Adsorbed layer on the checkerboard lattice, with V₁, V₂, V₂′, V₃ and V₄

The infinite checkerboard lattice consists of the integer points (x, y) with x + y odd, with metric R² = x² + y². Only symmetries that also keep the grid of points with x and y both even count. Each site has an occupation n = 0 or 1, and H = Σ V nᵢnⱼ, counting each pair once, with couplings labelled by symmetry class. The particles model adatoms on the bridge sites of an fcc(100) face, ignoring any lower symmetry of the substrate.

class | R² | example | pairs per site
1 | 2 | (1,0) to (0,1) | 2
2 | 4 | (−1,0) to (1,0) | 1
2′ | 4 | (0,1) to (2,1) | 1
3 | 8 | (−1,0) to (1,2) | 2
4 | 10 | (3,0) to (0,1) | 4

Bound the least energy per site E₀ at each coverage θ from 0 to 1/2, for (V₁, V₂, V₂′, V₃, V₄) = (20, 11, 5, 10, −7), (8, 8, 1, 1, −1), (5, 2, 3, 2, 2), (4, 1, 3, 3, 1) and (8, 5, 4, 1, 3).

With spatial averages θ = ⟨n⟩ and P = ⟨nᵢnⱼ⟩, the energy per site is E = 2V₁P₁ + V₂P₂ + V₂′P₂′ + 2V₃P₃ + 4V₄P₄. An inequality that holds in every state of a small cluster can be averaged over all the cluster's symmetry images. That makes it a linear constraint on these moments in any configuration, periodic or not. Below, a, b, c, … are the values on a cluster's sites, in order, and brackets give the classes of their pairs. Coexisting domains of two structures attain the chord between their points (θ, E). Kanamori's method proves a chord to be E₀ by writing E minus the chord as a sum of nonnegative terms.

For (20, 11, 5, 10, −7), E = 40P₁ + 11P₂ + 5P₂′ + 20P₃ − 28P₄. A search of periodic cells suggests these structures, with moments (θ, P₁, P₂, P₂′, P₃, P₄):
I: the empty lattice; (0, 0, 0, 0, 0, 0); E = 0
II: particles only where 2x − y ≡ 0 mod 5 (10-site √5×√5 cell); (1/5, 0, 0, 0, 0, 1/10); E = −14/5
III: particles only at (3,0), (−2,1), (0,1), (3,2), with periods (4,4), (4,−4) (16-site 2√2×2√2 cell); (1/4, 0, 0, 1/8, 0, 1/8); E = −23/8
IV: particles only where y ≡ 0 mod 3 (6-site cell); (1/3, 0, 1/6, 1/6, 0, 1/6); E = −2
V: particles only where 3x + y ≡ 1, 3 mod 8 (8-site cell); (1/2, 1/8, 1/4, 1/4, 1/4, 3/8); E = 7/2

On the triangle a (0,−1), b (3,0), c (1,2) [bc in class 3; ab, ac in 4], the integer N = b+c−a has ⟨N⟩ = θ and ⟨N²⟩ = 3θ + 2P₃ − 4P₄, so N(N−1) ≥ 0 gives L₁ = θ + P₃ − 2P₄ ≥ 0.
Chord I–II is exact, as E + 14θ = 14L₁ + 40P₁ + 11P₂ + 5P₂′ + 6P₃ ≥ 0.
On the centred square a (0,−1), b (2,−1), c (1,0), d (0,1), e (2,1) [ac, bc, cd, ce in 1; ad, be in 2; ab, de in 2′; ae, bd in 3], N = a+b+c+d+e has ⟨N⟩ = 5θ and ⟨N²⟩ = 5θ + 8P₁ + 4P₂ + 4P₂′ + 4P₃, so (N−1)(N−2) ≥ 0 gives L₂ = 1 − 5θ + 4P₁ + 2P₂ + 2P₂′ + 2P₃ ≥ 0.
Chord II–III is exact, as E − (−(3/2)θ − 5/2) = 14L₁ + (5/2)L₂ + 30P₁ + 6P₂ + P₃ ≥ 0.
On the square a (0,−1), b (−1,0), c (1,0), d (0,1) [ab, ac, bd, cd in 1; ad, bc in 2], N = a+b+c+d has ⟨N⟩ = 4θ and ⟨N²⟩ = 4θ + 8P₁ + 4P₂, so (N−1)(N−2) ≥ 0 gives L₃ = 1 − 4θ + 4P₁ + 2P₂ ≥ 0.
Chord III–IV is exact, as E − ((21/2)θ − 11/2) = 14L₁ + (5/2)L₂ + 3L₃ + 18P₁ + P₃ ≥ 0.
On (1,0), (3,0), (0,1) [ac in 1; ab in 2; bc in 4], (a−b+c)(a−b+c−1) ≥ 0 gives L₄ = θ + P₁ − P₂ − P₄ ≥ 0.
On (1,0), (−2,1), (0,1) [ac in 1; bc in 2′; ab in 4], (a−b+c)(a−b+c−1) ≥ 0 gives L₅ = θ + P₁ − P₂′ − P₄ ≥ 0.
On the sites of L₂, N = a+b+2c+d+e has ⟨N⟩ = 6θ and ⟨N²⟩ = 8θ + 16P₁ + 4P₂ + 4P₂′ + 4P₃, so (N−2)(N−3) ≥ 0 gives L₆ = 3 − 11θ + 8P₁ + 2P₂ + 2P₂′ + 2P₃ ≥ 0.
Chord IV–V is exact, as E − (33θ − 13) = (38/3)L₁ + 2L₃ + (1/3)L₄ + (7/3)L₅ + (11/3)L₆ ≥ 0.

So at chemical potential μ the ground state has θ = 1/5 for −14 < μ < −3/2, θ = 1/4 for −3/2 < μ < 21/2 and θ = 1/3 for 21/2 < μ < 33. A linear program at fixed θ also bounds E₀, starting from the range that the one-site moment leaves each term alone (Fréchet's inequalities). The table gives its bound at the θ of II, III, IV and V as larger clusters are admitted, and the worst gap there, relative to the 17/2 by which V beats a random arrangement with the same θ, which has E = 12.

θ | 1/5 | 1/4 | 1/3 | 1/2 | gap
each term alone (Fréchet) | −28/5 | −7 | −28/3 | −14 | 206%
plus L on ≤ 3 sites | −14/5 | −7/2 | −14/3 | −7 | 124%
plus L on ≤ 4 sites | −14/5 | −7/2 | −17/6 | 0 | 41%
plus L on ≤ 5 sites | −14/5 | −23/8 | −2 | 7/2 | 0

For (8, 8, 1, 1, −1), E = 16P₁ + 8P₂ + P₂′ + 2P₃ − 4P₄. The candidates are:
I: θ = 0, E = 0
II: θ = 1/5, E = −2/5
III: θ = 1/4, E = −3/8
VI: particles only where 2x − y ≡ 0, 2 mod 5 (10-site √5×√5 cell); (2/5, 1/10, 1/10, 1/10, 1/10, 1/4); E = 17/10
V: θ = 1/2, E = 13/4

Chord I–II is exact, as E + 2θ = 2L₁ + 16P₁ + 8P₂ + P₂′ ≥ 0.
On (0,−1), (3,0), (0,1) [ac in 2; ab, bc in 4], (a−b+c)(a−b+c−1) ≥ 0 gives L₇ = θ + P₂ − 2P₄ ≥ 0.
Chord II–III is exact, as E − ((1/2)θ − 1/2) = L₁ + (1/2)L₂ + L₇ + 14P₁ + 6P₂ ≥ 0.
On a (0,−1), b (2,−1), c (−1,0), d (1,0), e (0,1), f (2,1), g (−1,2), k (1,2), add these lines, whose means follow the arrows:
  −(d + e) → −2θ
  ad + bd + ce + de + df + eg + ek → 7P₁
  bf + gk → 2P₂
  ab + cg → 2P₂′
  af + ck → 2P₃
  −(ag + ak + bc + bk + cf + fg) → −6P₄
Over 2⁸ states the least sum is −1, so L₈ = 1 − 2θ + 7P₁ + 2P₂ + 2P₂′ + 2P₃ − 6P₄ ≥ 0.
Chord III–VI is exact, as E − ((83/6)θ − 23/6) = L₁ + (5/18)L₂ + (10/3)L₃ + (1/3)L₇ + (2/9)L₈ ≥ 0.
Chord VI–V is exact, as E − ((31/2)θ − 9/2) = L₁ + 3L₃ + (1/2)L₆ + L₇ ≥ 0.
So θ = 1/5 for −2 < μ < 1/2, θ = 1/4 for 1/2 < μ < 83/6 and θ = 2/5 for 83/6 < μ < 31/2. At θ = 1/2 the linear program's bound, with Fréchet's inequalities always kept, drops from 13/4 to 25/8 without L₁, 39/20 without L₃, 37/12 without L₆ and 3 without L₇. No other single L matters there.

For (5, 2, 3, 2, 2), E = 10P₁ + 2P₂ + 3P₂′ + 4P₃ + 8P₄. The candidates are:
I: θ = 0, E = 0
VII: particles only at (1,0), with periods (4,0), (0,4) (8-site 2×2 cell); (1/8, 0, 0, 0, 0, 0); E = 0
VIII: particles only where y ≡ 0 mod 4 (4-site cell); (1/4, 0, 1/4, 0, 0, 0); E = 1/2
IX: particles only at (0,1), (0,3), (2,3), with periods (4,0), (0,4) (8-site 2×2 cell); (3/8, 0, 1/4, 1/4, 1/4, 0); E = 9/4
X: particles only where x ≡ 0 mod 2 (2-site cell); (1/2, 0, 1/2, 1/2, 1/2, 0); E = 9/2

Chord I–VII is exact, as E = 10P₁ + 2P₂ + 3P₂′ + 4P₃ + 8P₄ ≥ 0.
On a (1,−2), b (0,−1), c (2,−1), d (−1,0), e (1,0), f (−2,1), g (0,1), k (2,1), l (−1,2), m (1,2), add:
  −(b + c + d + e + g + k + l + m) → −8θ
  ab + ac + bd + be + ce + df + dg + eg + ek + fl + gl + gm + km → 13P₁
  bg + ck + de + lm → 4P₂
  bc + dl + em + gk → 4P₂′
  bk + cg + dm + el → 4P₃
  ag + ak + bl + bm + cd + cm + dk + ef + fm + kl → 10P₄
  cl − af → 0, in a further class 6, with R² = 18
Over 2¹⁰ states the least sum is −1, so L₉ = 1 − 8θ + 13P₁ + 4P₂ + 4P₂′ + 4P₃ + 10P₄ ≥ 0.
Chord VII–VIII is exact, as E − (4θ − 1/2) = (1/2)L₉ + (7/2)P₁ + P₂′ + 2P₃ + 3P₄ ≥ 0.
On a (0,−1), b (−1,0), c (1,0), d (2,1), e (−1,2), f (1,2), add:
  −2(b + c + e + f) − 3(a + d) → −14θ
  2(ab + ac + cd + df) → 8P₁
  bc + ef → 2P₂
  be + cf → 2P₂′
  3ad + bf + ce → 5P₃
  2(ae + af + bd + de) → 8P₄
Over 2⁶ states the least sum is −3, so L₁₀ = 3 − 14θ + 8P₁ + 2P₂ + 2P₂′ + 5P₃ + 8P₄ ≥ 0.
On a (−1,0), b (1,0), c (0,1), d (2,1), e (−1,2), f (1,2), add:
  −2(a + b + e + f) − 3(c + d) → −14θ
  2(ac + bc + bd + ce + cf + df) → 12P₁
  ab + ef → 2P₂
  3cd + ae + bf → 5P₂′
  af + be → 2P₃
  2(ad + de) → 4P₄
Over 2⁶ states the least sum is −3, so L₁₁ = 3 − 14θ + 12P₁ + 2P₂ + 5P₂′ + 2P₃ + 4P₄ ≥ 0.
Chord VIII–IX is exact, as E − (14θ − 3) = (2/3)L₁₀ + (1/3)L₁₁ + (2/3)P₁ + (4/3)P₄ ≥ 0.
On a (−1,0), b (1,0), c (2,1), d (0,3) [bc in 1; ab in 2; cd in 3; ac, ad, bd in 4], N = a+b+c+d has ⟨N⟩ = 4θ and ⟨N²⟩ = 4θ + 2P₁ + 2P₂ + 2P₃ + 6P₄, so (N−1)(N−2) ≥ 0 gives L₁₂ = 1 − 4θ + P₁ + P₂ + P₃ + 3P₄ ≥ 0.
On a (2,−1), b (−1,0), c (0,1), d (1,2) [bc, cd in 1; ac, bd in 3; ab, ad in 4], N = a+b+c+d has ⟨N⟩ = 4θ and ⟨N²⟩ = 4θ + 4P₁ + 4P₃ + 4P₄, so (N−1)(N−2) ≥ 0 gives L₁₃ = 1 − 4θ + 2P₁ + 2P₃ + 2P₄ ≥ 0.
On the square a (1,0), b (0,1), c (2,1), d (1,2) [ab, ac, bd, cd in 1; ad, bc in 2′], N = a+b+c+d has ⟨N⟩ = 4θ and ⟨N²⟩ = 4θ + 8P₁ + 4P₂′, so (N−1)(N−2) ≥ 0 gives L₁₄ = 1 − 4θ + 4P₁ + 2P₂′ ≥ 0.
Chord IX–X is exact, as E − (18θ − 9/2) = 2L₁₂ + L₁₃ + (3/2)L₁₄ ≥ 0.
So θ = 1/8 for 0 < μ < 4, θ = 1/4 for 4 < μ < 14 and θ = 3/8 for 14 < μ < 18. At θ = 1/2 the linear program's bound drops from 9/2 to 41/10 without L₁₂, 17/4 without L₁₃ and 21/5 without L₁₄. No other single L matters there.

For (4, 1, 3, 3, 1), E = 8P₁ + P₂ + 3P₂′ + 6P₃ + 4P₄. The candidates are:
I: θ = 0, E = 0
VII: θ = 1/8, E = 0
VIII: θ = 1/4, E = 1/4
XI: particles only at (0,1), (1,2), (3,2), with periods (4,0), (0,4) (8-site 2×2 cell); (3/8, 1/8, 1/4, 0, 0, 1/8); E = 7/4
XII: particles only at (1,0), (3,0), (0,1), (0,3), with periods (4,0), (0,4) (8-site 2×2 cell); (1/2, 1/4, 1/2, 0, 0, 1/4); E = 7/2

Chord I–VII is exact, as E = 8P₁ + P₂ + 3P₂′ + 6P₃ + 4P₄ ≥ 0.
Chord VII–VIII is exact, as E − (2θ − 1/4) = (1/4)L₉ + (19/4)P₁ + 2P₂′ + 5P₃ + (3/2)P₄ ≥ 0.
On a (2,−1), b (−1,0), c (1,0), d (0,1), e (2,1), f (1,2), g (3,2), k (0,3), add:
  −3(a + b + g + k) − 6(c + d + e + f) → −36θ
  4(cd + ce + df + ef) + 2(ac + bd + eg + fk) → 24P₁
  ae + bc + dk + fg → 4P₂
  4(cf + de) → 8P₂′
  3(ad + bf + cg + ek) → 12P₃
  2(af + be + ck + dg) + ab + ag + bk + gk → 12P₄
Over 2⁸ states the least sum is −8, so L₁₅ = 2 − 9θ + 6P₁ + P₂ + 2P₂′ + 3P₃ + 3P₄ ≥ 0.
Chord VIII–XI is exact, as E − (12θ − 11/4) = (1/2)L₁₃ + (1/4)L₁₄ + L₁₅ + (1/2)P₂′ + 2P₃ ≥ 0.
On the square a (−1,0), b (1,0), c (−1,2), d (1,2) [ab, cd in 2; ac, bd in 2′; ad, bc in 3], N = a+b+c+d has ⟨N⟩ = 4θ and ⟨N²⟩ = 4θ + 4P₂ + 4P₂′ + 4P₃, so (N−1)(N−2) ≥ 0 gives L₁₆ = 1 − 4θ + 2P₂ + 2P₂′ + 2P₃ ≥ 0.
Chord XI–XII is exact, as E − (14θ − 7/2) = 2L₁₃ + L₁₄ + (1/2)L₁₆ + P₃ ≥ 0.
So θ = 1/8 for 0 < μ < 2, θ = 1/4 for 2 < μ < 12 and θ = 3/8 for 12 < μ < 14. At θ = 1/2 the linear program's bound drops from 7/2 to 19/6 without L₁₃, 53/16 without L₁₄ and 13/4 without L₁₆. No other single L matters there.

For (8, 5, 4, 1, 3), E = 16P₁ + 5P₂ + 4P₂′ + 2P₃ + 12P₄. The candidates are:
I: θ = 0, E = 0
VII: θ = 1/8, E = 0
XIII: particles only at (1,0), with periods (2,2), (2,−2) (4-site √2×√2 cell); (1/4, 0, 0, 0, 1/4, 0); E = 1/2
IX: θ = 3/8, E = 11/4
X: θ = 1/2, E = 11/2

Chord I–VII is exact, as E = 16P₁ + 5P₂ + 4P₂′ + 2P₃ + 12P₄ ≥ 0.
Chord VII–XIII is exact, as E − (4θ − 1/2) = (1/2)L₉ + (19/2)P₁ + 3P₂ + 2P₂′ + 7P₄ ≥ 0.
On a (0,−1), b (2,−1), c (−1,0), d (1,0), e (0,1), f (2,1), add:
  −2(a + b + e + f) − 3(c + d) → −14θ
  2(ac + ad + bd + ce + de + df) → 12P₁
  3cd + ae + bf → 5P₂
  ab + ef → 2P₂′
  af + be → 2P₃
  2(bc + cf) → 4P₄
Over 2⁶ states the least sum is −3, so L₁₇ = 3 − 14θ + 12P₁ + 5P₂ + 2P₂′ + 2P₃ + 4P₄ ≥ 0.
Chord XIII–IX is exact, as E − (18θ − 4) = L₃ + (2/3)L₁₁ + (1/3)L₁₇ + 8P₄ ≥ 0.
Chord IX–X is exact, as E − (22θ − 11/2) = (3/2)L₃ + 2L₁₂ + 2L₁₄ + 6P₄ ≥ 0.
So θ = 1/8 for 0 < μ < 4, θ = 1/4 for 4 < μ < 18 and θ = 3/8 for 18 < μ < 22. At θ = 1/2 the linear program's bound drops from 11/2 to 27/5 without L₃, 5 without L₁₂ and 51/10 without L₁₄. No other single L matters there.

The searches whose results were kept took 0.6 s.